Certified bond orders and charges of the dianion of acenaphthylene in the extended Hubbard model

The neutral parent is C₁₂H₈, with the SMILES C1=Cc2cccc3cccc1c23. Its 12 carbons, numbered in that order, have one π orbital each, and the 14 bonds are 1–2–…–12, 1–11, 3–12 and 7–12. The Hamiltonian is H = −Σ tᵢⱼhᵢⱼ + U Σ nᵢ↑nᵢ↓ + V Σ (nᵢ − 1)(nⱼ − 1), where hᵢⱼ = Σσ (c†ᵢσ cⱼσ + h.c.) hops along a bond. The hopping tᵢⱼ is 1.1 on 1–2, 0.9 on 1–11 and 2–3, and 1 on the other bonds, with U = 6 and V = 1 on the bonds.

Consider the lowest state of this finite lattice model with 14 π electrons and total spin S = Sᶻ = 0, or the equal mixture if there are several. We bound its expectation values of 12 local operators X, such as h₄₅, n₆, n₅↑n₅↓ and S₄·S₅. A bond's order is ⟨hᵢⱼ⟩/2.

Bounds are rounded outwards (lower ones down, upper ones up, after a tiny safety margin that can shift even round values). Ratios and percentages come from the printed numbers.

The Hückel levels are −2.446, −1.678, −1.666, −1, −0.784, −0.730, 0.336, 1, 1.324, 1.405, 1.890 and 2.350, so 14 free electrons close a shell below a gap of 0.664. Atom by atom, the frontier orbitals are (0.31, −0.31, −0.27, 0.37, 0.14, −0.42, 0, 0.42, −0.14, −0.37, 0.27, 0) at 0.336 and (0, 0, 0, 0.41, −0.41, 0, 0.41, 0, −0.41, 0.41, 0, −0.41) at 1. A Lanczos vector of spin 0 over 627,264 determinants shows that the lowest singlet has ⟨H⟩ ≤ 2.6820, against 4.9433 for the best determinant found, a correlation energy of 2.2613. So that singlet's ⟨X⟩ lies between the least and greatest values over all moments that obey its ceiling on ⟨H⟩, make ⟨A†B⟩ a positive semidefinite matrix, and have ⟨A†Z⟩ = 0 for Z = Σnᵢ − 14 and the total Sᶻ and S⁺. They are also invariant under spin rotations and the symmetry (1↔2, 3↔11, 4↔10, 5↔9, 6↔8). A and B run over 1, cᵢσ, nᵢ, nᵢ↑nᵢ↓, cᵢ↑cᵢ↓ and the spins Sᵢ and the families below, together with adjoints, spin-rotated images and i ↔ j.

level | added | moments | ⟨H⟩ ≥ | room under the ceiling | room/correlation energy | seconds for all X
1 | nᵢ↓cᵢ↑ on the 12 atoms | 364 | −0.9617 | 3.6437 | 161% | 3.3
2 | c†ᵢσ cⱼσ′ and cᵢσ cⱼσ′ on the 14 bonds | 906 | 0.7147 | 1.9673 | 87% | 20
3 | Sᶻᵢcⱼ↑ + S⁻ᵢcⱼ↓ on the 14 bonds | 1334 | 1.1953 | 1.4867 | 66% | 45
4 | stationarity conditions, ⟨[H, A†B]⟩ = 0, true of any eigenstate, for A and B of the form cᵢ↑ or nᵢ↓cᵢ↑ | 1456 | 1.1964 | 1.4856 | 66% | 56

Each end of each interval on ⟨X⟩ has its own verified certificate.

X | free electrons | level 1 | level 2 | level 3 | level 4 | symmetry-averaged trial state
h₁₂ | 1.294 | [−1.53, 2.01] | [−0.84, 2.00] | [−0.492, 1.964] | [−0.491, 1.957] | 1.113
h₁,₁₁ | 1.135 | [−1.01, 1.94] | [−0.47, 1.71] | [−0.261, 1.635] | [−0.260, 1.614] | 0.943
h₃₄ | 0.914 | [−0.89, 1.96] | [−0.35, 1.72] | [−0.179, 1.622] | [−0.178, 1.614] | 0.694
h₃,₁₂ | 1.048 | [−0.89, 1.42] | [−0.35, 1.41] | [−0.161, 1.384] | [−0.160, 1.379] | 0.914
h₄₅ | 1.459 | [−0.88, 1.98] | [−0.26, 1.79] | [−0.052, 1.730] | [−0.051, 1.717] | 1.124
h₄₅ − h₃₄ | 0.545 | [−2.24, 2.31] | [−1.49, 1.65] | [−1.256, 1.497] | [−1.253, 1.492] | 0.430
n₅ | 1.047 | [0.51, 1.88] | [0.69, 1.72] | [0.752, 1.626] | [0.909, 1.519] | 1.115
n₆ | 1.290 | [0.51, 1.89] | [0.70, 1.75] | [0.769, 1.670] | [0.903, 1.570] | 1.228
n₅↑n₅↓ | 0.274 | [−0.01, 0.88] | [−0.01, 0.73] | [0.000, 0.635] | [0.011, 0.567] | 0.182
n₆↑n₆↓ | 0.416 | [−0.01, 0.90] | [−0.01, 0.76] | [0.000, 0.676] | [0.010, 0.608] | 0.268
S₃·S₄ | −0.078 | [−0.74, 0.74] | [−0.66, 0.26] | [−0.618, 0.199] | [−0.615, 0.198] | −0.102
S₄·S₅ | −0.199 | [−0.75, 0.75] | [−0.70, 0.25] | [−0.676, 0.206] | [−0.671, 0.205] | −0.389

No level proves that bond 4–5 has a higher order than 3–4, that the interaction lowers ⟨n₅↑n₅↓⟩, that the interaction lowers ⟨S₄·S₅⟩, that atom 6 has a negative π charge or that atom 5 has a negative π charge, as in the trial state. Subtracting level 4's intervals of h₄₅ and h₃₄ would give [−1.665, 1.895], 1.30 times as wide as bounding the difference itself. Stationarity narrows the intervals by 0.3% for h₄₅ − h₃₄ up to 30% for n₅.

A worse trial state raises the ceiling. At level 3 the interval for h₃₄ then grows like this:

ceiling raised by | room | interval | width/√room
0 | 1.4867 | [−0.179, 1.622] | 1.5
1 | 2.4867 | [−0.565, 1.786] | 1.5
4 | 5.4867 | [−1.269, 1.991] | 1.4
20 | 21.4867 | [−2.001, 2.001] | 0.86

From the first row to the third, the width goes as the room to the power 0.45, near the ½ expected if the least energy at fixed ⟨X⟩ is quadratic in ⟨X⟩.